Whole electrons as constraints: SBO⁻ as the B–O bond stretches, (8e, 8o)

The model geometry is linear, with these bond lengths in Å: B–O 1.24; B–S 1.71. From there B–O is set to r = 1.24, 2.1, 2.5 and 3.1 Å, the pieces moving rigidly. At each point H is the Coulomb Hamiltonian of 8 electrons in the 8 active orbitals of a ¹A₁ CASSCF/cc-pVDZ solution, with 11 inner orbitals (7 a₁, 2 b₁, 2 b₂) kept full. This finite model is defined by its integrals in double precision, and its lower bounds say nothing about the continuum.

The active orbitals are rotated to diagonalize their Löwdin population on one side of the bond, A (O), assigned to A if that exceeds ½, and made natural within each side. At 3.1 Å, A has orbitals 1, 2, 3, 4 and 5 of these (C2v labels), where outer means beyond the valence shells:
1 (b₁): O 2pπ
2 (b₂): O 2pπ
3 (a₁): O 2pσ
4 (b₁): outer O pπ
5 (b₂): outer O pπ
6 (a₁): σ(B–S); S 3p 62%, B 2s 28%
7 (a₁): σ on B; B 2s 48%, B 2p 46%
8 (a₁): σ*(B–S); S 3p 29%, B 2p 26%, B 2s 14%, non-valence 19%

E(r) is H's lowest singlet eigenvalue, in millihartree (mEh) from −497.338 hartree, and the stretching energy is E(3.1 Å) − E(1.24 Å). Do the density-matrix lower bounds share out fractions of an electron, and what does it buy to forbid that?

Energy bounds are rounded outwards (lower ones down, upper ones up). The gaps and percentages that follow come from the printed numbers.

⟨H⟩ is linear in the one- and two-electron density matrices (the moments), so its minimum under conditions that every state obeys is a lower bound, here certified in interval arithmetic. The minimizing moments are called the optimum. With annihilators a, occupations n = a†a and their total N, ⟨B†B⟩ ≥ 0 for any linear combination B of monomials aa (D), a†a† (Q) or a†a (G). For aaa (T1) or a†aa (T2), the three-electron terms cancel in ⟨B†B + BB†⟩ ≥ 0. The moments are spin-invariant, and obey the sum rules ⟨X(N − 8)⟩ = ⟨XS_z⟩ = 0 for X = 1 or a†a.

A count K, meaning a sum of occupations with integer coefficients, has integer eigenvalues, so ⟨(K − j)(K − j − 1)⟩ ≥ 0 for every whole j. This cut is linear in the moments. It says that if ⟨K⟩ has the fractional part f, then K's variance is at least f(1 − f), where G only asks for 0.

Full CI gives a numerically exact trial state Ψ, and a stretching energy of 355.805 mEh. Each lower bound below is followed by its gap to the trial energy, as a share of that. N_A counts the active electrons on A, and is listed by its mean and variance (rounded and uncertified). A ! marks a variance that no state could have.
r | E ≤ | N_A in Ψ | E ≥ by DQG | its N_A | E ≥ by DQG+T1+T2 | its N_A
1.24 Å | −0.235 | 3.857, 0.829 | −5.88 (1.6%) | 3.855, 0.810 | −0.658 (0.12%) | 3.856, 0.825
2.1 Å | 237.823 | 4.353, 0.493 | 226.03 (3.3%) | 4.340, 0.459 | 236.878 (0.27%) | 4.351, 0.488
2.5 Å | 305.466 | 4.771, 0.228 | 296.41 (2.5%) | 4.759, 0.213 | 305.152 (0.088%) | 4.771, 0.229
3.1 Å | 355.570 | 4.686, 0.220 | 344.57 (3.1%) | 4.645, 0.189 ! | 355.268 (0.085%) | 4.684, 0.220
So at 3.1 Å, DQG shares the charge between the sides as no state or mixture of states could. (A's number of orbitals is 5 at 3.1 Å but 3 at 1.24 Å and 3 at 2.1 Å, which shifts N_A between rows by itself.)

At 3.1 Å, Ψ has the leading weights |22100210⟩ 0.663, |22000220⟩ 0.291, |20200220⟩ 0.0073, |02200220⟩ 0.0073 (digits are occupations), and the mean occupations 1.97, 1.97, 0.72, 0.02, 0.02, 1.99, 1.31, 0.01. The DQG optimum has 1.94, 1.94, 0.72, 0.02, 0.02, 1.98, 1.35, 0.03. A search over coefficients 0 and ±1 now adds, at first one at a time, cuts that are violated by over 0.001 (n with no arrow counts both spins). Each line describes the optimum under the cuts above it, only the first few are shown, and a sum marked ≈ was taken before rounding. From DQG, each line's cut is the best of up to six tried, except an opening one for N_A.

From DQG, where E ≥ 344.57:
K = N_A = n₁ + n₂ + n₃ + n₄ + n₅ has the mean 1.944 + 1.944 + 0.718 + 0.019 + 0.019 ≈ 4.645 and, from its terms' variances and covariances, the variance 0.090 + 0.090 + 0.284 + 0.029 + 0.029 + 2(0.003 − 0.060 − 0.028 − 0.008 − 0.060 − 0.008 − 0.028 + 0.009 + 0.009 + 0.005) ≈ 0.189, below 0.645×0.355 = 0.229 (in Ψ, 4.686 and 0.220). Imposing ⟨(K − 4)(K − 5)⟩ ≥ 0 gives E ≥ 347.63, with 28% of the gap closed.
K = n₆ + n₇↑ + n₈ has the mean 2.6576 and the variance 0.2195, below 0.6576×0.3424 = 0.2252 (in Ψ, 2.6582 and 0.2263). Imposing ⟨(K − 2)(K − 3)⟩ ≥ 0 gives E ≥ 348.35, with 34% of the gap closed so far.
K = n₆↑ + n₇↑ + n₈↑ has the mean 1.6599 and the variance 0.2212, below 0.6599×0.3401 = 0.2244 (in Ψ, 1.6572 and 0.2253). Imposing ⟨(K − 1)(K − 2)⟩ ≥ 0 gives E ≥ 348.62, with 37% of the gap closed so far.
K = n₁ + n₂ + n₃ + n₄↑ + n₅↑ has the mean 4.6586 and the variance 0.2168, below 0.6586×0.3414 = 0.2248 (in Ψ, 4.6689 and 0.2400). Imposing ⟨(K − 4)(K − 5)⟩ ≥ 0 gives E ≥ 348.71, with 38% of the gap closed so far.
K = n₁↑ + n₂↑ + n₄↑ has the mean 1.9626 and the variance 0.0347, below 0.9626×0.0374 = 0.0360 (in Ψ, 1.9767 and 0.0230). Imposing ⟨(K − 1)(K − 2)⟩ ≥ 0 gives E ≥ 348.79, with 38% of the gap closed so far.

At 2.1 Å, the orbitals are 1 [O 2pπ, b₁], 2 [O 2pπ, b₂], 3 [O 2pσ, a₁], 4 [σ(B–S), a₁], 5 [σ on B, a₁], 6 [partly outer π, b₁], 7 [partly outer π, b₂] and 8 [σ*(B–S), a₁], with the first 3 on A. Ψ has the leading weights |22121000⟩ 0.305, |21121010⟩ 0.169, |12121100⟩ 0.169, |22022000⟩ 0.123, and the mean occupations 1.70, 1.70, 0.96, 1.99, 1.05, 0.30, 0.30, 0.01. The DQG optimum has 1.69, 1.69, 0.96, 1.98, 1.05, 0.30, 0.30, 0.02.

From DQG, where E ≥ 226.03:
K = n₄ + n₆↑ + n₈ − n₂ − n₇ has the mean 0.1581 and the variance 0.1241, below 0.1581×0.8419 = 0.1331 (in Ψ, 0.1537 and 0.1391). Imposing ⟨K(K − 1)⟩ ≥ 0 gains next to nothing.
K = n₄ + n₈ − n₁↑ − n₂↑ − n₆↑ has the mean 0.1584 and the variance 0.1278, below 0.1584×0.8416 = 0.1333 (in Ψ, 0.1537 and 0.1341). Imposing ⟨K(K − 1)⟩ ≥ 0 gives E ≥ 226.13, with 0.8% of the gap closed so far.
K = n₁↑ + n₂↑ + n₇↑ − n₄↓ − n₈↓ has the mean 0.8412 and the variance 0.1291, below 0.8412×0.1588 = 0.1336 (in Ψ, 0.8464 and 0.1332). Imposing ⟨K(K − 1)⟩ ≥ 0 gives E ≥ 226.22, with 1.6% of the gap closed so far.
K = n₃ + n₅ − n₄↓ has the mean 1.0223 and the variance 0.0155, below 0.0223×0.9777 = 0.0218 (in Ψ, 1.0127 and 0.0255). Imposing ⟨(K − 1)(K − 2)⟩ ≥ 0 gains next to nothing.

The lower bounds after up to 30 such cuts each (at most 12 a round), with the share of each gap that the cut for N_A alone closes, and that all of them close (– if the search found none violated by over 0.001 at the start, or there was no gap):
r | DQG and cuts | N_A alone | all cuts | DQG+T1+T2 and cuts | N_A alone | all cuts
1.24 Å | −5.86 (1.6%) | – | 0.4% | −0.658 (0.12%) | – | –
2.1 Å | 226.39 (3.2%) | – | 3.1% | 236.878 (0.27%) | – | –
2.5 Å | 297.50 (2.2%) | – | 12% | 305.152 (0.088%) | – | –
3.1 Å | 348.88 (1.9%) | 28% (E ≥ 347.63) | 39% | 355.268 (0.085%) | – | –

At 3.1 Å, DQG with cuts (6.1 s, the whole search included) is still looser than DQG+T1+T2 without (2.1 s). In this orbital space the stretching energy is at least 344.57 − (−0.235) = 344.805 mEh by DQG, and at least 355.268 − (−0.235) = 355.503 by DQG+T1+T2.